29 free fermions in a decomino

· · A · ·
· B C D E
F G H · ·
· I J · ·

A to J are unit squares. Spinless fermions fill the lowest 29 levels λₙ of the continuum −∇² in their union, which has hard walls. Bound each level and the total energy. Which level is sin πx sin πy?

Bounds are rounded outwards (lower ones down, upper ones up). Gaps and percentages come from the printed bounds.

With area 10, the Li–Yau bound on the sum is 2π×29²/10 ≥ 528.4. Cutting the region into rectangles, and freeing each side that isn't entirely wall, lowers every level. A rectangle's levels are π² times the sum of (half-waves/length)² along x and y:

piece | size | hard on | levels/π²
A | 1×1 | left, right, top | 1 + (1/2)² = 5/4; 1 + (3/2)² = 13/4; too high: 2² + (1/2)² = 17/4
BC | 2×1 | left | (1/4)² + 0 = 1/16; (3/4)² + 0 = 9/16; (1/4)² + 1 = 17/16; (3/4)² + 1 = 25/16; (5/4)² + 0 = 25/16; (5/4)² + 1 = 41/16; (7/4)² + 0 = 49/16; (1/4)² + 2² = 65/16; (7/4)² + 1 = 65/16; too high: (3/4)² + 2² = 73/16
DE | 2×1 | right, bottom, top | (1/4)² + 1 = 17/16; (3/4)² + 1 = 25/16; (5/4)² + 1 = 41/16; (1/4)² + 2² = 65/16; (7/4)² + 1 = 65/16; too high: (3/4)² + 2² = 73/16
F | 1×1 | left, bottom, top | (1/2)² + 1 = 5/4; (3/2)² + 1 = 13/4; too high: (1/2)² + 2² = 17/4
GHIJ | 2×2 | right, bottom | (1/4)² + (1/4)² = 1/8; (1/4)² + (3/4)² = 5/8; (3/4)² + (1/4)² = 5/8; (3/4)² + (3/4)² = 9/8; (1/4)² + (5/4)² = 13/8; (5/4)² + (1/4)² = 13/8; (3/4)² + (5/4)² = 17/8; (5/4)² + (3/4)² = 17/8; (1/4)² + (7/4)² = 25/8; (5/4)² + (5/4)² = 25/8; (7/4)² + (1/4)² = 25/8; (3/4)² + (7/4)² = 29/8; (7/4)² + (3/4)² = 29/8; too high: (5/4)² + (7/4)² = 37/8

Hard partitions raise every level:

piece | size | levels/π²
A, F | 1×1 | 1 + 1 = 2; 1 + 2² = 5; 2² + 1 = 5; too high: 2² + 2² = 8
BCGHIJ | 2×3 | (1/2)² + (1/3)² = 13/36; (1/2)² + (2/3)² = 25/36; 1 + (1/3)² = 10/9; (1/2)² + 1 = 5/4; 1 + (2/3)² = 13/9; 1 + 1 = 2; (1/2)² + (4/3)² = 73/36; (3/2)² + (1/3)² = 85/36; (3/2)² + (2/3)² = 97/36; 1 + (4/3)² = 25/9; (1/2)² + (5/3)² = 109/36; (3/2)² + 1 = 13/4; 1 + (5/3)² = 34/9; (3/2)² + (4/3)² = 145/36; 2² + (1/3)² = 37/9; (1/2)² + 2² = 17/4; 2² + (2/3)² = 40/9; 1 + 2² = 5; 2² + 1 = 5; too high: (3/2)² + (5/3)² = 181/36
DE | 2×1 | (1/2)² + 1 = 5/4; 1 + 1 = 2; (3/2)² + 1 = 13/4; (1/2)² + 2² = 17/4; 1 + 2² = 5; 2² + 1 = 5; too high: (3/2)² + 2² = 25/4

Crouzeix–Raviart levels μₙ on triangles of diameter at most h give 1/λₙ ≤ 1/μₙ + (0.1893h)² (Liu). This proves λ₃₃ ≥ 51.5, which lets the Lehmann–Goerisch method turn 32 piecewise polynomial Ritz functions into lower bounds. Level by level, there are four lower bounds and two upper ones:

n | ≥ cut | ≥ enclosing 5×4 box | ≥ Liu | ≥ Lehmann | ≤ Ritz | ≤ partitioned
1 | 0.61 | 1.01 | 3.09 | 3.1200 | 3.1201 | 3.57
2 | 1.23 | 2.19 | 5.95 | 5.9993 | 5.9994 | 6.86
3 | 5.55 | 2.86 | 8.37 | 8.4568 | 8.4569 | 10.97
4 | 6.16 | 4.04 | 10.25 | 10.3455 | 10.3456 | 12.34
5 | 6.16 | 4.16 | 11.60 | 11.6811 | 11.6812 | 12.34
6 | 10.48 | 5.94 | 12.69 | 12.7786 | 12.7787 | 14.26
7 | 10.48 | 6.02 | 14.34 | 14.4493 | 14.4494 | 19.74
8 | 11.10 | 6.93 | 15.06 | 15.1815 | 15.1816 | 19.74
9 | 12.33 | 7.13 | 16.57 | 16.7000 | 16.7001 | 19.74
10 | 12.33 | 8.78 | 19.55 | 19.7392 | 19.7393 | 19.74
11 | 15.42 | 9.10 | 19.60 | 19.7418 | 19.7419 | 20.02
12 | 15.42 | 10.26 | 21.60 | 21.8451 | 21.8453 | 23.31
13 | 15.42 | 10.48 | 22.96 | 23.2262 | 23.2263 | 26.60
14 | 16.03 | 11.44 | 25.07 | 25.3721 | 25.3723 | 27.42
15 | 16.03 | 11.86 | 26.91 | 27.2582 | 27.2585 | 29.89
16 | 20.97 | 12.33 | 28.13 | 28.4955 | 28.4958 | 32.08
17 | 20.97 | 13.42 | 29.56 | 29.9190 | 29.9194 | 32.08
18 | 25.29 | 14.82 | 32.01 | 32.5525 | 32.5530 | 37.29
19 | 25.29 | 15.42 | 33.36 | 33.8579 | 33.8586 | 39.76
20 | 30.22 | 15.81 | 35.04 | 35.6312 | 35.6325 | 40.58
21 | 30.84 | 16.18 | 37.63 | 38.2572 | 38.2591 | 41.95
22 | 30.84 | 16.67 | 38.44 | 39.1744 | 39.1762 | 41.95
23 | 30.84 | 17.00 | 39.24 | 40.0946 | 40.0966 | 43.87
24 | 32.07 | 18.97 | 41.09 | 41.9346 | 41.9378 | 49.35
25 | 32.07 | 19.73 | 41.41 | 42.1996 | 42.2034 | 49.35
26 | 35.77 | 19.76 | 42.27 | 43.0856 | 43.0898 | 49.35
27 | 35.77 | 19.96 | 43.63 | 44.4798 | 44.4855 | 49.35
28 | 40.09 | 21.73 | 44.94 | 45.8265 | 45.8343 | 49.35
29 | 40.09 | 21.81 | 46.38 | 47.2877 | 47.3006 | 49.35

Below, bracketing sums the cut and partitioned columns, and the finer Liu row and the last row sum theirs. The other rows are separate runs. Rows with a polynomial degree use Lehmann–Goerisch and Ritz, on meshes that are plain or graded towards the re-entrant corners. Liu's totals are compared with the last upper bound.

method | size | total ≥ | total ≤ | gap/upper | time
bracketing | 5 and 4 pieces | 585 | 873 | 33% | –
Liu, h = 0.35 | 444 edges | 632.4 | – | 19% | 0.1 s
Liu, h = 0.088 | 7536 edges | 766.7 | – | 1.5% | 2.2 s
degree 2 | 125 functions | no bound, as Ritz value 32 is 58.43 | 841.6 | – | 20 ms
degree 3 | 307 functions | 717 | 786 | 8.8% | 80 ms
degree 3, graded | 817 functions | 741 | 783 | 5.4% | 0.2 s
degree 5, graded | 3811 functions | 778.690 | 778.740 | 0.0064% | 0.6 s

The function sin πx sin πy vanishes on every grid line, so 2π² = 19.739… is an exact level. Only the enclosure of λ₁₀ contains it, so it is that level, and simple. It has 10 nodal domains, which is all that Courant's theorem allows.